Random isotopes in a harmonic rectangular lattice: the zero-point energy

Atoms of mass 1 on the infinite rectangular lattice have one displacement x each. A site has 2 horizontal bonds and 2 vertical bonds. A bond costs ½K(x_i − x_j)², with K = 1 (horizontal) and 2 (vertical), and each site has a tether x². Independently, with probability 3/4, each atom has its mass multiplied by 1/2.
Bound the quantum ground-state energy per atom, e, with ħ = 1.

Bounds and ranges, including those in percent, are rounded outwards (lower ends down, upper ends up). Gaps and other percentages come from the printed bounds.

Let ξ = 1 or 2 be the factor on an atom's inverse mass, so that ξ_k = ⟨ξᵏ⟩ = 7/4, 13/4, 25/4, 49/4, 97/4. With D the force-constant matrix in mass-weighted coordinates, e = ½ tr √D per atom. This is 1.383155 to 1.383156 if every ξ = 1, and 1.956077 to 1.956078 if every ξ = 2. It is jointly concave in the ξ's and, as a trace norm, jointly convex in their square roots. By Jensen's inequality, the uniform crystal with ξ = 7/4 gives e ≤ 1.8298, and that with ξ = 1.717 ≤ ⟨√ξ⟩² gives e ≥ 1.8124. The latter is also the energy of two pure domains, up to rounding.

At most μ₀ = 1 mode per atom can have ω > 0. The moments μ_k = tr Dᵏ per atom are sums over closed walks on the atoms. Staying has the weight 8/m, and stepping along a bond −K/m. Using one atom j times brings a factor ξ_j:
μ₁ = 8ξ₁ = 14
μ₂ = 64ξ₂ + 10ξ₁² = 1909/8
μ₃ = 512ξ₃ + 240ξ₁ξ₂ = 4565
μ₄ = 4096ξ₄ + 2560ξ₁ξ₃ + 1314ξ₂² + 132ξ₁²ξ₂ + 32ξ₁⁴ = 1498705/16
μ₅ = 32768ξ₅ + 25600ξ₁ξ₄ + 26960ξ₂ξ₃ + 2640ξ₁²ξ₃ + 2640ξ₁ξ₂² + 1280ξ₁³ξ₂ = 2012674

Now 2e sums ω over the modes, and μ_k sums ω²ᵏ. By Hölder's inequality, e ≤ ½√(μ₀μ₁) ≤ 1.8709 and e ≥ ½√(μ₁³/μ₂) ≥ 1.6955. Polynomials that are nonnegative for ω ≥ 0 and have no odd power beyond ω, summed over the modes, do better:
(ω − 3)²(ω − 5)²(ω² + 16ω + 79) = ω⁶ − 83ω⁴ + 3811ω² − 15360ω + 17775 ≥ 0, so 30720e ≤ 17775μ₀ + 3811μ₁ − 83μ₂ + μ₃, or e ≤ 1.8193.
ω(ω − 3)²(ω − 5)²(79ω³ + 1264ω² + 7201ω + 15360) = 79ω⁸ − 5597ω⁶ + 145549ω⁴ − 2066175ω² + 3456000ω ≥ 0, so 6912000e ≥ 2066175μ₁ − 145549μ₂ + 5597μ₃ − 79μ₄, or e ≥ 1.7860.

Such polynomials with n double roots need the moments up to μ_2n, and the best roots are Gauss nodes. The moments are exact, from an expansion in the fluctuations of ξ with the listed number of terms.
n | μ_2n/μ_(2n−1) | terms | e ≥ | e ≤ | gap/upper bound | seconds from n − 1 to n
2 | 20.5 | 366 | 1.7929 | 1.8177 | 1.4% | 0.003
3 | 22.2 | 2034 | 1.8090 | 1.8139 | 0.27% | 0.008
4 | 23.2 | 10390 | 1.81233 | 1.81339 | 0.058% | 0.02
5 | 23.9 | 50298 | 1.813061 | 1.813308 | 0.014% | 0.09
6 | 24.3 | 238958 | 1.813235 | 1.813293 | 0.0032% | 0.9
7 | 24.7 | 1110698 | 1.813276 | 1.813291 | 0.00083% | 4
In all, 1.813276 ≤ e ≤ 1.813291.

The random mixture lies 0.023% to 0.025% above two pure domains, so zero-point motion strictly favours demixing. At other probabilities, with n = 6:
probability | μ₁ | μ₂ | e ≥ | e ≤ | excess over domains
0.1 | 8.8 | 95.3 | 1.440573 | 1.440663 | 0.008% to 0.015%
0.25 | 10 | 127.625 | 1.526725 | 1.526831 | 0.022% to 0.030%
0.5 | 12 | 182.5 | 1.670120 | 1.670209 | 0.030% to 0.036%
0.9 | 15.2 | 272.9 | 1.898966 | 1.899001 | 0.009% to 0.012%